A sum of squares for a Heisenberg magnet on a graph of eight sites and twelve bonds

Site i has spin sᵢ and spin vector Sᵢ (ħ = 1). Enclose the lowest eigenvalue E₀ of
  (a) H = 5S₁·S₂ + 5S₁·S₃ + 5S₂·S₄ + 5S₂·S₅ + 4S₃·S₆ + 4S₃·S₇ + 4S₃·S₈ + 5S₄·S₇ + 5S₅·S₈ + 4S₆·S₇ + 4S₆·S₈ + 4S₇·S₈, with all spins 1/2
  (b) H = 2S₁·S₂ + 2S₁·S₃ + 2S₂·S₄ + 2S₂·S₅ + 2S₃·S₆ + 3S₃·S₇ + 3S₃·S₈ + 2S₄·S₇ + 2S₅·S₈ + 2S₆·S₇ + 2S₆·S₈ + 3S₇·S₈, with all spins 1/2

Bounds are rounded outwards (lower ones down, upper ones up). Percentages come from the rounded numbers as printed.

(a) The aim is to write the energy as a constant plus squares A†A, whose means cannot be negative. Write [i j] for 4Sᵢ·Sⱼ. For spins ½, [i j]² = 3 − 2[i j] and [i j][j k] + [j k][i j] = 2[i k]. H is unchanged by the site permutations (1 4 5)(3 7 8) and (1 4)(3 7). Average the ground state over the group that these generate, and write ≃ between operators that then have equal means. Let K = 4H ≃ 15[1 2] + 15[1 3] + 12[3 6] + 12[3 7], and take
  A₁ = [4 5] + [5 7]
    A₁² = 6 − 2[4 5] + 2[4 7] − 2[5 7] ≃ 6 − 2[1 4] + 2[1 3] − 2[1 7]
  A₂ = 10 + 3[1 3] + 3[3 6] + 2[3 7] + 2[3 8]
    A₂² = 178 + 42[1 3] + 42[3 6] + 32[3 7] + 32[3 8] + 18[1 6] + 12[1 7] + 12[1 8] + 12[6 7] + 12[6 8] + 8[7 8] ≃ 178 + 42[1 3] + 66[3 6] + 72[3 7] + 18[1 6] + 24[1 7]
  A₃ = 9 + 2[1 2] + [2 4] + 2[2 5] − 2[2 7]
    A₃² = 120 + 28[1 2] + 16[2 4] + 28[2 5] − 44[2 7] + 4[1 4] + 8[1 5] − 8[1 7] + 4[4 5] − 4[4 7] − 8[5 7] ≃ 120 + 72[1 2] − 44[2 3] + 16[1 4] − 16[1 7] − 4[1 3]
  A₄ = 3 + [1 2] + [1 3] + [2 3]
    A₄² = 18 + 6[1 2] + 6[1 3] + 6[2 3]
Let W = 24A₁² + 4A₂² + 3A₃² + 24A₄², and compare it with the energy term by term:
operator | coefficient in W | in 24K
[1 2] | 3·72 + 24·6 = 360 | 360
[1 3] | 24·2 + 4·42 + 3·(−4) + 24·6 = 348 | 360
[3 6] | 4·66 = 264 | 288
[3 7] | 4·72 = 288 | 288
[1 4] | 24·(−2) + 3·16 = 0 | 0
[1 7] | 24·(−2) + 4·24 + 3·(−16) = 0 | 0
[1 6] | 4·18 = 72 | 0
[2 3] | 3·(−44) + 24·6 = 12 | 0
1 | 24·6 + 4·178 + 3·120 + 24·18 = 1648 | 0
So 24K ≃ W − 1648 + 12[1 3] + 24[3 6] − 72[1 6] − 12[2 3]. As ⟨W⟩ ≥ 0 and each bracket is −3 or 1, 4E₀ ≥ (−1648 − 36 − 72 − 72 − 12)/24 = −230/3 ≥ −76.6667.

For an upper bound, take a + b + c, where a = (1,2)(3,6)(4,7)(5,8), b = (1,3)(2,4)(5,8)(6,7), c = (1,3)(2,5)(4,7)(6,8) are products of singlets (↑↓ − ↓↑)/√2. Between two of them, Sᵢ·Sⱼ is −3/4 or 3/4 times the overlap if their bonds link i to j in an odd or even number of steps, and otherwise 0. So
  ⟨a|H|a⟩ = (3/4)(−5 − 4 − 5 − 5) = −57/4
  ⟨a|b⟩ = 1/4, ⟨a|H|b⟩ = (3/16)(−5 − 5 − 5 − 4 + 4 − 5 − 5 − 4) = −87/16
  ⟨a|c⟩ = 1/4, ⟨a|H|c⟩ = (3/16)(−5 − 5 − 5 − 4 + 4 − 5 − 5 − 4) = −87/16
  ⟨b|H|b⟩ = (3/4)(−5 − 5 − 5 − 4) = −57/4
  ⟨b|c⟩ = 1/4, ⟨b|H|c⟩ = (3/16)(−5 − 5 − 5 − 5 − 5 − 4 − 4 + 4) = −87/16
  ⟨c|H|c⟩ = (3/4)(−5 − 5 − 5 − 4) = −57/4
and ⟨H⟩ = [−57/4 + 2·(−87/16) + 2·(−87/16) − 57/4 + 2·(−87/16) − 57/4]/[1 + 2·(1/4) + 2·(1/4) + 1 + 2·(1/4) + 1] = −67/4 = −16.75.

Hence −19.1667 ≤ E₀ ≤ −16.75, a gap of 14% of the trial energy's depth below the spectrum's mean (at 0). Numerically (uncertified) E₀ ≈ −17.0116, so the lower bound has 89% of the slack.

(b) Average as before. Let K = 4H ≃ 6[1 2] + 6[1 3] + 6[3 6] + 9[3 7], and take
  A₁ = 4 + [1 2] + [2 4] + [2 5]
    A₁² = 25 + 6[1 2] + 6[2 4] + 6[2 5] + 2[1 4] + 2[1 5] + 2[4 5] ≃ 25 + 18[1 2] + 6[1 4]
  A₂ = [1 4] + [3 4]
    A₂² = 6 − 2[1 4] + 2[1 3] − 2[3 4] ≃ 6 − 2[1 4] + 2[1 3] − 2[1 7]
  A₃ = 5 + [3 8] + [5 8] + [6 8] + [7 8]
    A₃² = 37 + 8[3 8] + 8[5 8] + 8[6 8] + 8[7 8] + 2[3 5] + 2[3 6] + 2[3 7] + 2[5 6] + 2[5 7] + 2[6 7] ≃ 37 + 18[3 7] + 8[1 3] + 12[3 6] + 4[1 7] + 2[1 6]
Let W = 2A₁² + 6A₂² + 3A₃²:
operator | in W | in 6K
[1 2] | 2·18 = 36 | 36
[1 3] | 6·2 + 3·8 = 36 | 36
[3 6] | 3·12 = 36 | 36
[3 7] | 3·18 = 54 | 54
[1 4] | 2·6 + 6·(−2) = 0 | 0
[1 7] | 6·(−2) + 3·4 = 0 | 0
[1 6] | 3·2 = 6 | 0
1 | 2·25 + 6·6 + 3·37 = 197 | 0
So 6K ≃ W − 197 − 6[1 6]. Thus 4E₀ ≥ (−197 − 6)/6 = −203/6 ≥ −33.8334.

For an upper bound, take 3a + 2b + 3c + 3d, where a = (1,2)(3,6)(4,7)(5,8), b = (1,2)(3,6)(4,5)(7,8), c = (1,3)(2,4)(5,8)(6,7), d = (1,3)(2,5)(4,7)(6,8). So
  ⟨a|H|a⟩ = (3/4)(−2 − 2 − 2 − 2) = −6
  ⟨a|b⟩ = 1/2, ⟨a|H|b⟩ = (3/8)(−2 − 2 − 2 − 2 − 3) = −33/8
  ⟨a|c⟩ = 1/4, ⟨a|H|c⟩ = (3/16)(−2 − 2 − 2 − 2 + 3 − 2 − 2 − 2) = −33/16
  ⟨a|d⟩ = 1/4, ⟨a|H|d⟩ = (3/16)(−2 − 2 − 2 − 2 + 3 − 2 − 2 − 2) = −33/16
  ⟨b|H|b⟩ = (3/4)(−2 − 2 − 3) = −21/4
  ⟨b|c⟩ = 1/8, ⟨b|H|c⟩ = (3/32)(−2 − 2 − 2 + 2 − 2 + 3 − 3 − 2 − 2 − 2 + 2 − 3) = −39/32
  ⟨b|d⟩ = 1/8, ⟨b|H|d⟩ = (3/32)(−2 − 2 + 2 − 2 − 2 − 3 + 3 − 2 − 2 + 2 − 2 − 3) = −39/32
  ⟨c|H|c⟩ = (3/4)(−2 − 2 − 2 − 2) = −6
  ⟨c|d⟩ = 1/4, ⟨c|H|d⟩ = (3/16)(−2 − 2 − 2 − 2 − 2 − 2 − 2 + 3) = −33/16
  ⟨d|H|d⟩ = (3/4)(−2 − 2 − 2 − 2) = −6
and ⟨H⟩ = [9·(−6) + 12·(−33/8) + 18·(−33/16) + 18·(−33/16) + 4·(−21/4) + 12·(−39/32) + 12·(−39/32) + 9·(−6) + 18·(−33/16) + 9·(−6)]/[9 + 12·(1/2) + 18·(1/4) + 18·(1/4) + 4 + 12·(1/8) + 12·(1/8) + 9 + 18·(1/4) + 9] = −2985/428 ≤ −6.9742.

Hence −8.4584 ≤ E₀ ≤ −6.9742, a gap of 21% of the trial energy's depth below the spectrum's mean (at 0). Numerically E₀ ≈ −7.2190, so the lower bound has 84% of the slack.